The transverse-field Ising model on a polyhedron of 12 triangles and 3 quadrilaterals, at Γ = 1

With Pauli matrices on 11 sites, H = C − Γ Σ Xᵢ and C = Σ J ZᵢZⱼ over 24 bonds:
J = −1 on the path 1–2–…–11, 1–9, 1–10, 2–4, 2–5, 2–9, 2–10, 3–8, 3–9, 4–7, 5–10, 6–10, 6–11, 8–11, 9–11
Bound the lowest energy E₀.

Bounds are rounded outwards (lower ones down, upper ones up), and the values g(b) are rounded down before they are summed. Errors come from the printed bounds.

C is least, −24, in 2 configurations, such as all up. So −24 − 11×1 = −35 ≤ E₀ ≤ −24. Give each site half of its bonds' energy, of size at most ½Σ|J|. Xᵢ anticommutes with that, so E₀ ≥ −2×√(1² + 1.5²) − 6×√(1² + 2²) − 3×√(1² + 3²) ≥ −26.509.

No off-diagonal element is positive, so E₀ ≥ min Hψ/ψ over configurations, for any ψ > 0 (Barta). Take ψ = r^(C/2) with r = 0.673. If flipping site i raises C by 2bᵢ, then Hψ/ψ = Σ g(bᵢ) with g(b) = −b/2 − 0.673ᵇ, which is at least −3.093 at b = 6, −2.206 at 4, −1.805 at 3, −1.453 at 2, −1.173 at 1, −1 at 0, −0.986 at −1, −1.208 at −2, −1.781 at −3, −2.875 at −4, −7.763 at −6. The worst configuration at each value of C:
C | configurations | down spins of the worst | Hψ/ψ
−24 | 2 | {} | 3g(6) + 6g(4) + 2g(3) ≥ −26.125
−18 | 4 | {7} | 3g(6) + 3g(4) + g(3) + 3g(2) + g(−3) ≥ −23.842
−16 | 12 | {4} | 2g(6) + 4g(4) + g(3) + 2g(2) + g(1) + g(−4) ≥ −23.769
−14 | 6 | {4,7} | 2g(6) + 2g(4) + g(3) + 4g(2) + g(−1) + g(−2) ≥ −20.409
−12 | 20 | {2} | 5g(4) + g(3) + 3g(2) + g(1) + g(−6) ≥ −26.13
−10 | 48 | {3,7} | g(6) + 4g(4) + g(3) + g(2) + 2g(0) + g(−3) + g(−4) ≥ −21.831
−8 | 72 | {4,6} | g(6) + 3g(4) + g(3) + 2g(2) + g(0) + g(−1) + 2g(−4) ≥ −22.158
−6 | 166 | {2,7} | 3g(4) + 4g(2) + g(1) + g(0) + g(−3) + g(−6) ≥ −24.147
−4 | 192 | {2,6} | 2g(4) + 4g(2) + 2g(1) + g(0) + g(−4) + g(−6) ≥ −24.208
−2 | 228 | {2,6,7} | g(4) + 4g(2) + g(1) + 2g(0) + g(−1) + g(−2) + g(−6) ≥ −21.148
0 | 340 | {4,6,8} | 3g(4) + g(3) + 3g(0) + g(−3) + 3g(−4) ≥ −21.829
2 | 354 | {5,7,9} | 4g(2) + g(1) + 3g(0) + g(−3) + g(−4) + g(−6) ≥ −22.404
4 | 324 | {2,6,8} | 3g(2) + g(1) + 3g(0) + g(−1) + 2g(−4) + g(−6) ≥ −23.031
6 | 200 | {1,2,4,6,8,9,10} | g(3) + 3g(2) + 3g(−2) + g(−3) + 3g(−4) ≥ −20.194
8 | 54 | {2,4,6,8} | 2g(2) + g(1) + g(0) + 3g(−2) + g(−3) + 3g(−4) ≥ −19.109
10 | 18 | {1,2,4,6,8,9} | g(1) + 2g(0) + 5g(−2) + g(−3) + 2g(−4) ≥ −16.744
12 | 8 | {2,4,6,8,9,10} | 3g(0) + 3g(−2) + 2g(−3) + 3g(−4) ≥ −18.811
So Barta's bound is E₀ ≥ −26.13.

The eigenvector certifies −25.33441 ≤ E₀ ≤ −25.33440. It has mean X ≈ 0.24, and weight ≈ 0.84 on the 2 minima of C. Optimized Barta and Rayleigh bounds, with sizes counted after symmetry, and errors from that upper end relative to the 1.3344 that it gains below −24:
  log ψ ∝ C (1 parameter): −26.120 (59%) and −25.125 (16%)
  a weight per bond (6 parameters): −25.752 (31%) and −25.143 (14%)
  + ZᵢZⱼ at distance 2 (14 parameters): −25.444 (8.2%) and −25.285 (3.7%)
  + all ZᵢZⱼ (16 parameters): −25.416 (6.1%) and −25.290 (3.3%)
  + any function of each bᵢ (26 parameters, 0.1 s): −25.3398 (0.40%) and −25.3327 (0.13%)
Minimizing ⟨H⟩ subject only to ⟨O†O⟩ ≥ 0 needs no enumeration. It gives −25.498 (12%; 53 moments) with O spanned by 1 and single Paulis, −25.498 (12%; 130 moments) with bond ZZ too and −25.3381 (0.28%; 905 moments, 0.7 s) with all bond strings.

The two simple lower bounds at other fields, each retuned:
Γ | anticommutation ≥ | r | Barta ≥ | E₀ ≤
0.25 | −24.17 | 0.53 | −24.21 | −24.08
3 | −41.07 | 0.8326 | −39.12 | −36.49
10 | −112.74 | 0.949 | −111.70 | −110.66